A moment bootstrap for the t–J model on the pyrochlore lattice at n = 3/4

Spin-½ electrons move on an infinite three-dimensional lattice with sites A, B, C and D in each cell, and the operators c are projected so that no site is doubly occupied. Each cell's bonds, with the far end's cell offset in brackets, are A–B, A–C, A–D, B–C, B–D, C–D, B–A(1,0,0), C–A(0,1,0), D–A(0,0,1), B–D(1,0,−1), B–C(1,−1,0), C–D(0,1,−1). Each site has six bonds.

  H = Σ_bonds [−t T_ij + J(S_i·S_j − (1/4) n_i n_j)],

with T_ij = Σ_σ (c†_iσ c_jσ + h.c.), n_i = n_i↑ + n_i↓ and S_i the spin at i. Here t = 1 and J = 0.4. There are n = 3/4 electrons per site, or 3 per cell, and e is the ground-state energy per site. Which families of operators raise the lower bound on e most?

Bounds on e are rounded outwards (lower ones down, upper ones up), and a tiny safety margin can shift even round values. Gaps and percentages come from the rounded bounds.

For any operators O_a, the matrix ⟨O_a† O_b⟩ is positive semidefinite. The expectation values (moments) of a ground state averaged over the symmetries of H obey this. So the least energy of all symmetric moments that do, and that have the given density, is a lower bound, which a sum of squares certifies. Sites are named by position, so B100 is site B of cell (1,0,0). The equation of motion
  [c↑(A111), H] = −[c↑(B011) + c↑(C101) + c↑(D110) + c↑(B111) + c↑(C111) + c↑(D111)] − 0.1 [n(B011) + n(C101) + n(D110) + n(B111) + n(C111) + n(D111)] c↑(A111) + 0.2([S(B011) + S(C101) + S(D110) + S(B111) + S(C111) + S(D111)]·σ c(A111))↑ + 0.5 n(A111) [c↑(B011) + c↑(C101) + c↑(D110) + c↑(B111) + c↑(C111) + c↑(D111)] − (S(A111)·σ [c(B011) + c(C101) + c(D110) + c(B111) + c(C111) + c(D111)])↑
suggests which O to try, with σ the Pauli matrices.

Positive density matrices on single bonds, kept throughout, give e ≥ −2.1001. At that optimum the amplitudes g = ⟨c†_i↑ c_j↑⟩ around a site have Σg² = 6 × 0.125² ≈ 0.094, within Pauli's limit ⟨n↑⟩(1 − ⟨n↑⟩) = 0.375 × 0.625 ≈ 0.234. Operators are taken from windows: those of radius 0 to 3, counted in bonds, around the sites A000 B000 hold 2, 10, 34 and 90 sites. Taking as O every c_i and c†_i in the largest window gives −1.7001. That optimum has Σg² = 6 × 0.0833² ≈ 0.042. The site is empty, spin up or spin down with probabilities 0.250, 0.375 and 0.375, and Cauchy–Schwarz limits Σg² to 0.250 × 0.375 ≈ 0.094.

Upper bounds come from trial states. Uncorrelated sites, filled at random, have energy −0.16875. A Fermi sea with one fixed spin direction on each site (a net spin of 0.12 per site, densities that differ by up to 0.33 on equivalent sites) gives e ≤ −0.6996. Separate rods holding 17/24 of the bonds, in matrix-product states of bond dimension 120, give e ≤ −0.9818. A gap is the distance from a lower bound to −0.9818, relative to the energy −0.16875 + 0.9818 ≈ 0.8131 gained over the uncorrelated sites.

Each round now tries every remaining family and keeps the best. One-site operators fill the window of radius 2, and the others that of radius 1, which has 18 bonds. Here a pair i, j is a bond; a triple i, j, k is any three connected sites; l is two bonds from i; ñ_i = n_i − 2/3. Adjoints and all spin components are included. The 5-site ρ is the density matrix of the sites A000 B000 C000 D000 A001. A ground state also has ⟨[H, O]⟩ = 0, which is tried for number-conserving O of low degree whose equation needs no new moments. Trials above a size limit were skipped. Each entry is the rise of the rounded lower bound, in percent of the distance 0.7183 from −1.7001 to the upper bound, and 0 stands for anything under 0.05.
family | new moments at first | round 1 | round 2 | round 3 | round 4
{n_i, S_i, c†_i c_j} | 179 | 50.2 | 0.8 | 0 | 0.2
c_i c_j | 39 | 0 | 0.2 | 0 | 0
ñ_i c_j | 179 | 5.2 | 1.5 | kept | kept
S_i c_j | 236 | 59.0 | kept | kept | kept
S_i S_j | 55 | 27.3 | 0 | 0 | 0
ñ_i ñ_j | 23 | 0 | 0 | 0 | 0
ñ_i ñ_j c_k | 897 | 0 | 1.2 | not tried | not tried
c†_i c_l | 100 | 0 | 0 | 0 | 0
ñ_i c_l | 310 | 0 | 0 | 0 | not tried
S_i c_l | 389 | 29.0 | 1.5 | 1.5 | kept
5-site ρ | 275 | 50.5 | 1.1 | 0.1 | 0.3
⟨[H, O]⟩ = 0 | 0 | no equations | no equations | 0 | 0
Once S_i c_j is in, the gain from ñ_i ñ_j c_k grows from 0% to 1.2%. Most of what {n_i, S_i, c†_i c_j} offered in round 1 is also supplied by S_i c_j. Most of what 5-site ρ offered in round 1 is also supplied by S_i c_j.

In the ladder each row adds to those above it. The last columns are some uncertified means at one optimum. Sums and limits use their unrounded values.
added | moments | largest matrix | seconds for this solve alone | lower bound | gap | T_ij | S_i·S_j | n_i n_j | Σg² | its Cauchy–Schwarz limit
bonds only | 4 | 2 | <0.1 | −2.1001 | 138% | 0.500 | −0.375 | 0.500 | 0.094 | 0.094
c_i | 54 | 90 | 0.2 | −1.7001 | 88% | 0.333 | −0.438 | 0.583 | 0.042 | 0.094
S_i c_j | 290 | 126 | 1 | −1.2763 | 36% | 0.317 | −0.126 | 0.580 | 0.038 | 0.094
ñ_i c_j | 561 | 162 | 2 | −1.2652 | 35% | 0.317 | −0.125 | 0.547 | 0.038 | 0.094
S_i c_l | 1179 | 198 | 6 | −1.2542 | 34% | 0.315 | −0.121 | 0.550 | 0.037 | 0.094
5-site ρ | 1362 | 198 | 9 | −1.2520 | 33% | 0.315 | −0.120 | 0.547 | 0.037 | 0.094
A spin with six neighbours has Σ_j S_i·S_j ≥ −2. In the row 'c_i', a site holds a spin with probability 0.750, which allows −1.500, yet the sum is −2.625. The later rows respect this to 0.01.

From the bound −1.2520 after round 4, leaving out S_i c_j costs 0.0817; c_i costs 0.0588; S_i c_l costs 0.0126; ñ_i c_j costs 0.0055; 5-site ρ costs 0.0022.

The gap 0.2702 of the best bound splits among the terms of H by the difference of their uncertified means:
term | coefficient per site | mean in the bound | in the best trial state | part of the gap
T_ij | −3 | 0.315 | 0.239 | 0.228
S_i·S_j | 1.2 | −0.120 | −0.085 | 0.042
n_i n_j | −0.3 | 0.54715 | 0.54721 | −0.00002

Result: −1.2520 ≤ e ≤ −0.9818, a gap of 33%. The best mean-field energy found, −0.6996, is too high by 0.2822 to 0.5524.